Hydrogen in a hard sphere with a trigonal field and a magnetic field

In atomic units and without spin, H = ½(p + A)² − 1/r + 0.009(x³ − 3xy²), with A = 0.1(−y, x, 0), in the continuum ball r < 4, with ψ = 0 at its wall. Enclose E, the lowest level with L_z ≡ 0 mod 3 and odd parity in z. Levels are counted within that sector.

Bounds are rounded outwards (lower ones and floors down, upper ones up). Gaps come from the printed numbers.

Split off U = 0.009(x³ − 3xy²) + 0.005(x² + y²), which is at least −0.576 in the ball. The rest, including 0.1L_z, separates, and local energies bound its first levels:
level | orbital (m) | at least | with U = −0.576
1 | 2p (0) | 0.1435 | −0.4325
2 | 4f (0) | 1.1430 | 0.5670
3 | 3p (0) | 1.2615 | 0.6855
4 | 5g (−3) | 1.4299 | 0.8539
5 | 5g (3) | 2.0299 | 1.4539

Try f = r(4 − r)Y(1, 0), where Y(ℓ, m) are normalized spherical harmonics with Condon–Shortley signs.
  (x³ − 3xy²)Y(1, 0) = r³[−(2√105/105)Y(4, 3) + (2√105/105)Y(4, −3)], and ⟨r³⟩ = 56/3.
  (x² + y²)Y(1, 0) = r²[(2/5)Y(1, 0) − (2√21/35)Y(3, 0)], and ⟨r²⟩ = 20/3.
With ⟨½p²⟩ = 21/32 and ⟨1/r⟩ = 7/16, E ≤ 0.65625 − 0.4375 + 1/75 ≤ 0.2321, and the variance is 0.1783. Temple's bound E ≥ ⟨H⟩ − variance/(ρ − ⟨H⟩) needs a floor ρ under level 2 but above ⟨H⟩, and 0.5670 is one.

To raise it, replace U by sU − 0.576(1 − s), so that every level rises with s. A floor ρ for one level then stays valid at larger s. There, each negative root of (H − ρ)v = μ(H − ρ)²v in a basis gives a floor ρ + 1/μ for one of the levels below (Lehmann). With 190 polynomials, and each s chosen beforehand from their Ritz values:
s | floor used | new floors, from level 1 | seconds, given the matrices
0.95 | 1.4539 for level 5 | 0.1235, 1.1207, 1.2371, 1.4376 | 0.01
1 | 1.4376 for level 4 | 0.1527, 1.1493, 1.2658 | 0.01
With ρ = 1.1493 as the floor for level 2, the single function f gives E ≥ 0.23208 − 0.1783/0.9172 ≥ 0.03. Three orthogonal functions, each normalized, do better:
function | row of H | row of H² | coefficient
r(4 − r)Y(1, 0) | 0.23208, 0.32088, −0.03933 | 0.232154, 0.955914, −0.123321 | 100
r(4 − r)(r − 5/2)Y(1, 0) | 0.32088, 1.49390, −0.03917 | 0.955914, 4.559560, −0.224912 | −19
r⁴(4 − r)Y(4, 3) | −0.03933, −0.03917, 2.44907 | −0.123321, −0.224912, 9.508650 | 1
That mixture has ⟨H⟩ ≈ 1636.82543/10362 ≈ 0.15796, ⟨H²⟩ ≈ 328.459066/10362 ≈ 0.031698 and variance 0.00675, so 0.1511 ≤ E ≤ 0.1580.

Lehmann's lower bound is Temple's for the best mixture. Here it and Ritz's upper bound use polynomials in r, x, y and z that vanish at the wall, and Δ ≈ 0.997 is the distance to level 2.
degree | functions | Lehmann from 0.5670 | Lehmann from 1.1493 | Ritz | gap/Δ | seconds, given the matrices
2 | 1 | −0.31 | 0.03 | 0.24 | 0.21 | 0.003
3 | 2 | 0.142 | 0.1510 | 0.1552 | 0.0042 | 0.003
4 | 4 | 0.1495 | 0.1520 | 0.1539 | 0.0019 | 0.003
5 | 8 | 0.1508 | 0.15242 | 0.15298 | 5.6e-4 | 0.003
6 | 13 | 0.152692 | 0.152718 | 0.152734 | 1.6e-5 | 0.003
8 | 30 | 0.1527233 | 0.1527295 | 0.1527313 | 1.8e-6 | 0.004
10 | 57 | 0.152730786 | 0.1527307994 | 0.1527308087 | 9.3e-9 | 0.007

The best function has ⟨x³ − 3xy²⟩ ≈ −0.243 (f has 0) and ⟨x² + y²⟩ ≈ 2.05 (f has 2.67), and its largest weights are 0.99924 on Y(1, 0), 4.9e-4 on Y(4, −3), 2.3e-4 on Y(4, 3), 3.3e-5 on Y(3, 0) and 3.3e-7 on Y(7, −6) (uncertified).

Scaling the applied fields:
factor | steps in s | level 2's floor before | after | lower | upper
0.1 | 0 | 1.0854 | 1.0854 | 0.143619 | 0.143620
0.3 | 1 | 0.9702 | 1.0659 | 0.144361 | 0.144362
0.7 | 2 | 0.7398 | 1.0662 | 0.148055 | 0.148057
1 | 2 | 0.5670 | 1.1493 | 0.152730 | 0.152731
1.3 | 2 | 0.3942 | 1.1499 | 0.158993 | 0.158994